Is there a gap in a qutrit chain with the moves 02 ↔ 10, 11 ↔ 12 and 21 ↔ 22?

Each site of an infinite chain has the states |0⟩, |1⟩, |2⟩, and H = Σhᵢ, where hᵢ acts on 2 consecutive sites as P₁ + P₂ + P₃ + P₄, with orthogonal projectors on
P₁: 3|02⟩ − |10⟩
P₂: |11⟩ − 2|12⟩
P₃: 2|21⟩ + |22⟩
P₄: |20⟩
Bound Δ, the infimum of the positive spectrum over all finite defects and domain walls between zero-energy states.

All bounds are rounded outwards (lower ones down, upper ones up). The percentage width comes from the printed bounds, as does the percentage after “at least”, which is rounded down.

The moves conserve the count N(1) + N(2). Up to period 3, the repeating pattern on which no term acts is 0.

Upper bounds. H maps a finite defect in such patterns only to other shapes and positions of it, and any positive level among these is at least Δ. A search of hundreds of defects for low levels gave these examples:
- …000 201 000…, …000 1001 000…, …000 2002 000… and …000 10002 000… form a closed class, which stays in place. On it 10H = [[20,−3,−3,0], [−3,2,0,−3], [−3,0,38,−3], [0,−3,−3,20]]. Here the lowest level is (10 − 3√10)/5 ≤ 0.1027.
- …000 1 000… and …000 2 000… form a closed class, which stays in place. On it 10H = [[1,−3], [−3,19]]. Here the lowest level is (10 − 3√10)/10 ≤ 0.0513168.

On 3 sites, h₁+h₂ splits the strings on which it acts into connected classes:
002 010 (and 1 more with this spectrum): [[9,−3], [−3,1]]/10, eigenvalues 0, 1
020 100: [[19,−3], [−3,1]]/10, characteristic polynomial 10x² − 20x + 1, eigenvalues (10 − 3√10)/10, (10 + 3√10)/10
021 022 101 102 110 120: [[17,4,−3,0,0,0], [4,11,0,−3,0,0], [−3,0,1,0,0,0], [0,−3,0,10,−3,0], [0,0,0,−3,3,−4], [0,0,0,0,−4,18]]/10, eigenvalues 0.0389, 0.0957, 0.738, 1.26, …
111 112 121 122 (and 1 more with this spectrum): [[2,−2,−2,0], [−2,5,0,−2], [−2,0,8,2], [0,−2,2,5]]/5, characteristic polynomial (5x² − 10x + 4)(5x² − 10x + 1), eigenvalues (5 − 2√5)/5, (5 − √5)/5, (5 + √5)/5, (5 + 2√5)/5
200 (and 1 more with this spectrum): 1
202 210 220: [[19,−3,0], [−3,9,4], [0,4,12]]/10, characteristic polynomial (x − 2)(50x² − 100x + 41), eigenvalues (10 − 3√2)/10, (10 + 3√2)/10, 2

Lower bounds. Let εₘ be the least nonzero level of m consecutive terms with open ends. Terms more than 1 apart commute, so their products are ≥ 0, and ‖h‖ ≤ 1. Squaring the block and adding its translates, as Knabe did, then gives Δ ≥ (mεₘ − 1)/(m − 1), which no length below makes positive. More flexibly, a semidefinite program makes Σᵢⱼhᵢhⱼ/(m − |i − j|) − γΣhᵢ/m + Y⊗1 − 1⊗Y ≥ 0 on the block, where Y acts on the excited states of m − 1 terms, within each class of strings that they connect. Over all translates Y cancels and only distant products are missing, so H² ≥ γH and Δ ≥ γ.
m | largest matrix | εₘ ≥ | in the class of | unknowns in Y | γ | seconds
2 | 6 | 0.0389 | 021 | 4 | fails (≈ −0.79) | 0.02
3 | 16 | 0.0389 | 0021 | 54 | 0.0513166 | 0.06
4 | 40 | 0.0389 | 00021 | – | not run | 0.01
5 | 104 | 0.0389 | 000021 | – | not run | 0.04
6 | 304 | 0.0389 | 0000021 | – | not run | 0.2

What mattered at m = 3. Each version of that inequality is limited by a worst block state (uncertified), whose products at distance 0, 1, … add up to about the best γ, in units of its energy. With Y = 0 it has ≈0, 50, 50% of its energy on successive terms, whereas Y forces equal shares.
version | % of its energy in the leading parts of h | products by distance | γ
Y = 0 | P₁: 49, P₃: 47, P₂: 2, P₄: 2 | 1.000, −1.442, ≈0 | none
no products beyond distance 1 | P₂: 50, P₃: 50 | 1.000, −1.299 | none
full | P₁: 50, P₄: 50 | 1.0000, −0.9487, ≈0 | 0.0513166

So 0.0513166 ≤ Δ ≤ 0.0513168, a width of under 0.001% of the upper bound. The level ε₆ ≤ 0.0390, with ≈0, ≈0, ≈0, ≈0, 50, 50% of its energy on successive terms, lies at least 24% below Δ: the ends put it inside the bulk gap.